Order of two Bloch levels at L in a face-centred cubic lattice with space group Fd3̄

A particle in the infinite continuum has H = −∇² + V, with

V = −0.8 C₁ − 0.3 C₂ + 0.1 C₃
C₁ = sin(x + y) sin z + cos(x − y) cos z
C₂ = cos(2x + 2y) − cos(2x − 2y) + cyclic
C₃ = cos(5x + 3y + z) + cos(5x + 3y − z) − cos(5x − 3y + z) + cos(5x − 3y − z) + cyclic

Lengths are in units of a/2π and energies of (2πħ/a)²/2m, for a cube of side a. Reciprocal vectors G = (h, j, l) have integer entries that are all even or all odd, and |G|² = h² + j² + l².

At Bloch vector k = (1/2, 1/2, 1/2), sector A is odd under (x, y, z) → (−y, −z, −x). Sector B is even under (−y, −z, −x). Bound their lowest levels, E_A and E_B, and Δ = E_B − E_A. “+ cyclic” adds the two images, under x → y → z → x, of all the terms before it in its sum.

Bounds are rounded outwards (lower ones down, upper ones up), and each term in a sum's upper bound is rounded up. Percentages and bounds on Δ come from the printed numbers.

Term by term V ≥ −(0.8×2 + 0.3×6 + 0.1×12) = −4.6, and subdividing the cell proves V ≥ v = −1.19.

Sector A has symmetrized waves of kinetic energy 0.75, 2.75, 4.75, …, of which 15 are needed.

function | kinetic energy t | mean square
f₁ = sin(x/2 + y/2 + z/2) | 0.75 | 1/2
f₂ = sin(3x/2 − y/2 − z/2) + cyclic | 2.75 | 3/2
f₃ = sin(3x/2 + 3y/2 − z/2) + cyclic | 4.75 | 3/2
f₄ = sin(3x/2 + 3y/2 + 3z/2) | 6.75 | 1/2
f₅ = sin(5x/2 + y/2 − 3z/2) + cyclic | 8.75 | 3/2
f₆ = sin(5x/2 − 3y/2 + z/2) + cyclic | 8.75 | 3/2
f₇ = sin(5x/2 + 5y/2 + z/2) + cyclic | 12.75 | 3/2
f₈ = sin(9x/2 + 5y/2 + z/2) + cyclic | 26.75 | 3/2
f₉ = sin(9x/2 + 5y/2 − 3z/2) + cyclic | 28.75 | 3/2
f₁₀ = sin(9x/2 − 7y/2 + z/2) + cyclic | 32.75 | 3/2
f₁₁ = sin(9x/2 − 7y/2 − 3z/2) + cyclic | 34.75 | 3/2
f₁₂ = sin(11x/2 − 5y/2 − z/2) + cyclic | 36.75 | 3/2
f₁₃ = sin(11x/2 − 5y/2 + 3z/2) + cyclic | 38.75 | 3/2
f₁₄ = sin(11x/2 + 7y/2 − z/2) + cyclic | 42.75 | 3/2
f₁₅ = sin(11x/2 + 7y/2 + 3z/2) + cyclic | 44.75 | 3/2

C₁f₁ = (1/4) f₁ + (1/4) f₂ + (1/4) f₃ − (1/4) f₄
C₂f₁ = −(1/2) f₃ − (1/2) f₅ − (1/2) f₆ + (1/2) f₇
C₃f₁ = −(1/2) f₈ − (1/2) f₉ + (1/2) f₁₀ − (1/2) f₁₁ + (1/2) f₁₂ − (1/2) f₁₃ + (1/2) f₁₄ + (1/2) f₁₅
Vf₁ = −0.2 f₁ − 0.2 f₂ − 0.05 f₃ + 0.2 f₄ + 0.15 f₅ + 0.15 f₆ − 0.15 f₇ − 0.05 f₈ − 0.05 f₉ + 0.05 f₁₀ − 0.05 f₁₁ + 0.05 f₁₂ − 0.05 f₁₃ + 0.05 f₁₄ + 0.05 f₁₅

So f₁ has energy θ = 0.75 − 0.2 = 0.55, and squared couplings (after normalization) w₂ = 0.2²×3 = 0.12, w₃ = 0.05²×3 = 0.0075, w₄ = 0.2² = 0.04, w₅ = 0.15²×3 = 0.0675, w₆ = 0.15²×3 = 0.0675, w₇ = 0.15²×3 = 0.0675, w₈ = 0.05²×3 = 0.0075, w₉ = 0.05²×3 = 0.0075, w₁₀ = 0.05²×3 = 0.0075, w₁₁ = 0.05²×3 = 0.0075, w₁₂ = 0.05²×3 = 0.0075, w₁₃ = 0.05²×3 = 0.0075, w₁₄ = 0.05²×3 = 0.0075 and w₁₅ = 0.05²×3 = 0.0075. Orthogonal to f₁, H ≥ t + v ≥ 2.75 − 1.19 = 1.56. By the Schur complement, any E below 1.56 with Σ w/(t + v − E) ≤ θ − E is a lower bound. At E = 0.4 the sum is 0.12/1.16 + 0.0075/3.16 + 0.04/5.16 + 0.135/7.16 + 0.0675/11.16 + 0.0075/25.16 + 0.0075/27.16 + 0.0075/31.16 + 0.0075/33.16 + 0.0075/35.16 + 0.0075/37.16 + 0.0075/41.16 + 0.0075/43.16 ≤ 0.104 + 0.003 + 0.008 + 0.019 + 0.007 + 0.001 + 0.001 + 0.001 + 0.001 + 0.001 + 0.001 + 0.001 + 0.001 = 0.149, and θ − E = 0.15, so E_A ≥ 0.4. Temple's inequality, with variance Σw = 0.43 and the second level at least 1.56, gives 0.55 − 0.43/1.01 ≥ 0.12. V averages 0.7 in f₂, so f₁ + u f₂ has energy (0.55 − 1.2 u + 10.35 u²)/(1 + 3 u²), and u = 0.068 gives E_A ≤ 0.51.

Sector B starts at t = 0.75, 2.75, 4.75, …, of which 15 are needed.

function | t | mean square
g₁ = cos(x/2 + y/2 + z/2) | 0.75 | 1/2
g₂ = cos(3x/2 − y/2 − z/2) + cyclic | 2.75 | 3/2
g₃ = cos(3x/2 + 3y/2 − z/2) + cyclic | 4.75 | 3/2
g₄ = cos(3x/2 + 3y/2 + 3z/2) | 6.75 | 1/2
g₅ = cos(5x/2 + y/2 − 3z/2) + cyclic | 8.75 | 3/2
g₆ = cos(5x/2 − 3y/2 + z/2) + cyclic | 8.75 | 3/2
g₇ = cos(5x/2 + 5y/2 + z/2) + cyclic | 12.75 | 3/2
g₈ = cos(9x/2 + 5y/2 + z/2) + cyclic | 26.75 | 3/2
g₉ = cos(9x/2 + 5y/2 − 3z/2) + cyclic | 28.75 | 3/2
g₁₀ = cos(9x/2 − 7y/2 + z/2) + cyclic | 32.75 | 3/2
g₁₁ = cos(9x/2 − 7y/2 − 3z/2) + cyclic | 34.75 | 3/2
g₁₂ = cos(11x/2 − 5y/2 − z/2) + cyclic | 36.75 | 3/2
g₁₃ = cos(11x/2 − 5y/2 + 3z/2) + cyclic | 38.75 | 3/2
g₁₄ = cos(11x/2 + 7y/2 − z/2) + cyclic | 42.75 | 3/2
g₁₅ = cos(11x/2 + 7y/2 + 3z/2) + cyclic | 44.75 | 3/2

C₁g₁ = −(1/4) g₁ + (1/4) g₂ + (1/4) g₃ − (1/4) g₄
C₂g₁ = (1/2) g₃ − (1/2) g₅ − (1/2) g₆ + (1/2) g₇
C₃g₁ = (1/2) g₈ + (1/2) g₉ − (1/2) g₁₀ + (1/2) g₁₁ + (1/2) g₁₂ − (1/2) g₁₃ + (1/2) g₁₄ + (1/2) g₁₅
Vg₁ = 0.2 g₁ − 0.2 g₂ − 0.35 g₃ + 0.2 g₄ + 0.15 g₅ + 0.15 g₆ − 0.15 g₇ + 0.05 g₈ + 0.05 g₉ − 0.05 g₁₀ + 0.05 g₁₁ + 0.05 g₁₂ − 0.05 g₁₃ + 0.05 g₁₄ + 0.05 g₁₅

Here θ = 0.75 + 0.2 = 0.95, and w₂ = 0.2²×3 = 0.12, w₃ = 0.35²×3 = 0.3675, w₄ = 0.2² = 0.04, w₅ = 0.15²×3 = 0.0675, w₆ = 0.15²×3 = 0.0675, w₇ = 0.15²×3 = 0.0675, w₈ = 0.05²×3 = 0.0075, w₉ = 0.05²×3 = 0.0075, w₁₀ = 0.05²×3 = 0.0075, w₁₁ = 0.05²×3 = 0.0075, w₁₂ = 0.05²×3 = 0.0075, w₁₃ = 0.05²×3 = 0.0075, w₁₄ = 0.05²×3 = 0.0075 and w₁₅ = 0.05²×3 = 0.0075. E must stay below 2.75 − 1.19 = 1.56. At E = 0.64 the sum is 0.12/0.92 + 0.3675/2.92 + 0.04/4.92 + 0.135/6.92 + 0.0675/10.92 + 0.0075/24.92 + 0.0075/26.92 + 0.0075/30.92 + 0.0075/32.92 + 0.0075/34.92 + 0.0075/36.92 + 0.0075/40.92 + 0.0075/42.92 ≤ 0.131 + 0.126 + 0.009 + 0.020 + 0.007 + 0.001 + 0.001 + 0.001 + 0.001 + 0.001 + 0.001 + 0.001 + 0.001 = 0.301, and θ − E = 0.31, so E_B ≥ 0.64. Temple's inequality, with variance Σw = 0.79, gives 0.95 − 0.79/0.61 ≥ −0.35. V averages 0.3 in g₃, so g₁ + u g₃ has energy (0.95 − 2.1 u + 15.15 u²)/(1 + 3 u²), and u = 0.084 gives E_B ≤ 0.87.

So far 0.13 ≤ Δ ≤ 0.47, which already puts A lower. Now let P project on a sector's n functions of least kinetic energy, listed above or not. Ritz's upper bound ignores the rest. Schur's lower bound keeps the couplings to them, but lowers V to −1.19 among them. Aronszajn's lowers W = V + 1.19 ≥ 0 to WP(PWP)⁻¹PW, and also bounds the second level, which Temple's inequality needs.

sector | n | Ritz (upper) | Schur | Aronszajn | Temple | (upper − best lower)/splitting | time
A | 1 | 0.55 | 0.40 | 0.42 | 0.19 | 42% | 2 ms
A | 3 | 0.507 | 0.476 | 0.478 | 0.410 | 9.4% | 3 ms
A | 7 | 0.4885 | 0.4811 | 0.4812 | 0.4463 | 2.4% | 4 ms
A | 17 | 0.4836 | 0.4817 | 0.4817 | 0.4632 | 0.62% | 6 ms
A | 40 | 0.48260 | 0.48181 | 0.48181 | 0.47202 | 0.26% | 13 ms
A | 94 | 0.48183367 | 0.48183293 | 0.48183294 | 0.48181553 | 0.00024% | 40 ms
B | 1 | 0.95 | 0.65 | 0.70 | −0.08 | 81% | 2 ms
B | 3 | 0.809 | 0.785 | 0.786 | 0.693 | 7.5% | 3 ms
B | 7 | 0.7965 | 0.7895 | 0.7895 | 0.7327 | 2.3% | 5 ms
B | 17 | 0.7920 | 0.7900 | 0.7900 | 0.7587 | 0.65% | 6 ms
B | 40 | 0.79085 | 0.79009 | 0.79009 | 0.77483 | 0.25% | 15 ms
B | 94 | 0.7901145 | 0.7901131 | 0.7901131 | 0.7900675 | 0.00045% | 36 ms

Hence 0.30827943 ≤ Δ ≤ 0.30828156, and A is lower. Among all the levels at this k (uncertified), E_A is band 1 and E_B is band 2.

First-order perturbation theory gives Δ = 0.4. Second order gives 0.55 − 0.12/2 − 0.0075/4 − 0.04/6 − 0.135/8 − 0.0675/12 − 0.0075/26 − 0.0075/28 − 0.0075/32 − 0.0075/34 − 0.0075/36 − 0.0075/38 − 0.0075/42 − 0.0075/44 ≈ 0.4572 for A, which is provably too low, by about 8.0% of |Δ|. For B it gives 0.95 − 0.12/2 − 0.3675/4 − 0.04/6 − 0.135/8 − 0.0675/12 − 0.0075/26 − 0.0075/28 − 0.0075/32 − 0.0075/34 − 0.0075/36 − 0.0075/38 − 0.0075/42 − 0.0075/44 ≈ 0.7672, which is provably too low, by about 7.4% of |Δ|.

Against E_B ≈ 0.790113 (from a more precise calculation), at n = 7 the Ritz value, 0.796464, is 0.006351 too high and the Schur bound, 0.789505, is 0.000608 too low. The omitted part of the state has mean kinetic energy 16 and mean potential 0.1 (uncertified), where the bound assumes −1.19. Giving every omitted function the least of their kinetic energies, 10.75, makes the Schur bound 0.783090, which multiplies its error by 12. Using the floor −4.6 instead makes the Schur bound 0.786979, which multiplies its error by 5.2.